Rydberg blockade on a ring of 14, at detuning Δ = 1

14 atoms are numbered around a ring, and neighbours are blockaded. No such pair may be doubly excited. In units of half the Rabi frequency, H = −Σ σˣᵢ − Δk on the allowed configurations, where k counts excited atoms and Δ = 1. Bound the lowest energy E₀.

Bounds, including those on Hψ/ψ, ⟨k⟩ and the cliques' levels, are rounded outwards (lower ones down, upper ones up). Widths come from the printed bounds.

Keeping the blockade only inside the cliques {1,14}, {2,3}, {4,5}, {6,7}, {8,9}, {10,11}, {12,13} enlarges the space, which can only lower the energy. Each clique is then a superatom whose drive grows as √size, with lowest level −(1 + √(1 + 4×2))/2 = −2, so E₀ ≥ −7×2 = −14.

Off-diagonal elements are ≤ 0, so E₀ ≥ min Hψ/ψ for any ψ > 0 (Barta). The N(k) configurations with k excitations leave at most F(k) atoms free to be excited. Take ψ = 1ᵏ. Then Hψ/ψ (last column) is lowest for an excited set that leaves the most free:
k | N | such a set | its free atoms | F | −k − k − F ≥
0 | 1 | {} | {1…14} | 14 | −14
1 | 14 | {1} | {3…13} | 11 | −13
2 | 77 | {1,3} | {5…13} | 9 | −13
3 | 210 | {1,3,5} | {7…13} | 7 | −13
4 | 294 | {1,3,5,7} | {9…13} | 5 | −13
5 | 196 | {1,3,5,7,9} | {11,12,13} | 3 | −13
6 | 49 | {1,3,5,7,9,11} | {13} | 1 | −13
7 | 2 | {1,3,5,7,9,11,13} | {} | 0 | −14
So this ψ gives E₀ ≥ −14.00. From above, ψ = 0.95ᵏ weights the rows by N×0.9025ᵏ ≈ 1, 12.6, 62.7, 154, 195, 117, 26.5, 0.975. The unrounded weights give ⟨k⟩ ≥ 3.739, so E₀ ≤ −(1 + 2/0.95)⟨k⟩ ≤ −11.61.

Now let ψ be any function of k. Barta gives E₀ ≥ −13.03 if every ratio r(k) = ψ(k+1)/ψ(k) has F(k)r(k) ≤ 13.03 − k − k/r(k−1). Rounding each down:
  r(0) = 13.03/14 → 0.93
  r(1) = (13.03 − 1 − 1/0.93)/11 → 0.995
  r(2) = (13.03 − 2 − 2/0.995)/9 → 1.002
  r(3) = (13.03 − 3 − 3/1.002)/7 → 1.005
  r(4) = (13.03 − 4 − 4/1.005)/5 → 1.009
  r(5) = (13.03 − 5 − 5/1.009)/3 → 1.024
  r(6) = (13.03 − 6 − 6/1.024)/1 → 1.17
and finally 13.03 − 7 − 7/1.17 ≈ 0.047 ≥ 0. This is a tridiagonal eigenproblem with squared off-diagonals (k+1)F(k) = 14, 22, 27, 28, 25, 18, 7. Rayleigh's upper bound replaces F(k) by its mean (k+1)N(k+1)/N(k), giving 14, 2²×77/14 ≈ 22.0, 3²×210/77 ≈ 24.5, 4²×294/210 ≈ 22.4, 5²×196/294 ≈ 16.7, 6²×49/196 ≈ 9.00, 7²×2/49 ≈ 2.00.

Barta's and Rayleigh's bounds, each optimized separately, with parameters counted after symmetry and widths relative to the 4.8383 that driving provably gains below −7:
  ψ(k), from the two tridiagonal eigenvalues (7 parameters): [−13.0260, −11.6381], 29%
  × a factor per free atom (8 parameters): [−12.1572, −11.7805], 7.8%
  eigenvector (all 843 configurations): [−11.8384, −11.8383]

Elsewhere ψ(k) gives [−3.04, −3.01] at Δ = −4, [−9.21, −8.41] at Δ = 0, [−17.92, −16.08] at Δ = 2 and [−140.36, −140.10] at Δ = 20. For large Δ the ends approach −7Δ − 7/Δ and −7Δ − 2.00/Δ.